TM gap above band 3 of a square photonic crystal of square rods, with plane group p4mm

Light in the plane of an infinite crystal obeys −∇²E = (2πν)² εE, for the field perpendicular to the plane, where ν is 1 over the vacuum wavelength. The cell is spanned by perpendicular vectors of length 1. With centres in fractional coordinates, ε = 16 in a square of side 0.36 (parallel to the axes) centred at (1/2, 1/2); and ε = 1 elsewhere. Bound max ν₃(k) and min ν₄(k) over the Brillouin zone.

Bounds, including that on |k|, are rounded outwards (lower ones down, upper ones up). So are the percentages that bound gap/midgap, which come from the printed bounds on ν.

Wave vectors are listed in the reciprocal basis, so exp(2πi G·r) is periodic for integers G = (h, j), and |G|² = h² + j². The squares fill f = 0.36² ≈ 0.1296 of the cell. So ε has mean 2.944 and Fourier coefficients 15 × f F S, where F is the product of sin x/x at x = π × side × each Cartesian component of G, and S is the mean of exp(−2πi G·r) over the centres. These are the first few, with each entry calculated from unrounded values:

G | G² | F | S | coefficient
(1, 0) | 1 | 0.800 | −1 | −1.555
(1, 1) | 2 | 0.640 | 1 | 1.244
(2, 0) | 4 | 0.341 | 1 | 0.662
(2, 1) | 5 | 0.273 | −1 | −0.530
(2, 2) | 8 | 0.116 | 1 | 0.226
(3, 0) | 9 | −0.073 | −1 | 0.142
(3, 1) | 10 | −0.059 | 1 | −0.114

Write [g] for a function's matrix in the kept plane waves. Ritz's method, with [ε], gives upper bounds. By Cauchy–Schwarz, multiplication by a positive g is at least the operator that is [1/g]⁻¹ on those waves and 0 on the rest. Apply that to g = c − ε, with a constant c > 16. The omitted waves then decouple and see ε = c. So replacing [ε] by c − [1/g]⁻¹ gives lower bounds, so long as each omitted wave has |k + G|² ≥ cν².

Symmetry and time reversal leave 1/8 of the zone, a triangle with corners Γ = (0, 0), X = (1/2, 0) and M = (1/2, 1/2). There |k| ≤ 0.708, so c = (least omitted |G| − 0.708)²/0.72², rounded down, serves up to ν = 0.72. Where a coarse search puts the edges:

waves | next G² | c | ν₃ at X | ν₄ at Γ | time
13 | 5 | 4.5 | ≤ 0.560, no lower bound | ≤ 0.543, no lower bound | 2 ms
45 | 16 | 20.9 | [0.445, 0.486] | [0.5070, 0.5133] | 6 ms
137 | 45 | 69.4 | [0.4789, 0.4831] | [0.51245, 0.51285] | 27 ms
349 | 113 | 189 | [0.48185, 0.48279] | [0.512732, 0.512807] | 0.2 s

With 349 waves, the symmetry points and corners have:

k | vacuum ν² | ν₃ | ν₄
Γ | 0, 1 (×4) | [0.477, 0.479] | [0.512, 0.513]
X | 1/4 (×2), 5/4 (×4) | [0.481, 0.483] | [0.670, 0.671]
M | 1/2 (×4) | [0.437, 0.439] | [0.624, 0.626]

The quadratic form is convex in k. So on a triangle, the top Ritz value in the centre's three lowest states is greatest at a corner, and bounds ν₃ from above. Five triangles give ν₃ ≤ 0.4945:

corners | its ν there
Γ, (1/4, 0), (1/4, 1/4) | 0.4944, 0.4899, 0.4719
(1/4, 0), X, (1/4, 1/4) | 0.4856, 0.4945, 0.4761
(1/4, 1/4), (3/8, 1/8), (1/2, 1/4) | 0.4671, 0.4776, 0.4668
(1/4, 1/4), (1/2, 1/4), M | 0.4667, 0.4667, 0.4624
(3/8, 1/8), X, (1/2, 1/4) | 0.4767, 0.4919, 0.4665

For ν₄, take the lower-bound form, replace it by its tangent in k at the centre, and add a large penalty, of rank three, on its own three lowest states there. The least eigenvalue is then at most ν₄², and concave in k, so it's least at a corner. Five triangles give ν₄ ≥ 0.5018:

corners | its ν there
Γ, (1/8, 0), (1/8, 1/8) | 0.5018, 0.5321, 0.5459
(1/8, 0), (1/4, 0), (1/8, 1/8) | 0.5338, 0.5706, 0.5433
(1/8, 1/8), (1/4, 0), (1/4, 1/4) | 0.5482, 0.5610, 0.5993
(1/4, 0), X, (1/4, 1/4) | 0.5676, 0.6506, 0.5825
(1/4, 1/4), X, M | 0.5889, 0.6280, 0.5720

Now bisect the worst cell repeatedly, each half keeping its parent's bound if that is better.

triangles | max ν₃ ≤ | min ν₄ ≥ | gap/midgap ≥ | time
1 + 1 | 0.5221 | 0.4128 | not proved | 70 ms
5 + 5 | 0.4945 | 0.5018 | 1.4% | 0.4 s
20 + 20 | 0.4842 | 0.5127 | 5.7% | 1.7 s
80 + 20 | 0.4828 | 0.5127 | 6.0% | 2.8 s

So 0.4828 < ν < 0.5127 has no TM mode. Conversely ν₃ ≥ 0.48185 at X and ν₄ ≤ 0.512807 at Γ, which encloses both edges and limits the ratio to 6.3%. Before rounding, the cutoff's uncertainty in those two levels makes up nearly all of the enclosures' combined width. Those two Ritz states hold 93% and 43% of their electric energy where ε = 16.

TE modes fill this gap: band 2 runs from below 0.435 at X to above 0.559 at M.

With 145 waves and other sizes:

side | max ν₃ | min ν₄
0.3 | [0.554, 0.565] | [0.550, 0.560]
0.34 | [0.499, 0.507] | [0.513, 0.515]
0.38 | [0.456, 0.462] | [0.509, 0.511]
0.42 | [0.420, 0.426] | [0.500, 0.502]

Raising ε anywhere lowers every frequency, so 0.507 < ν < 0.509 stays free of TM modes even if each side errs independently by up to 0.02.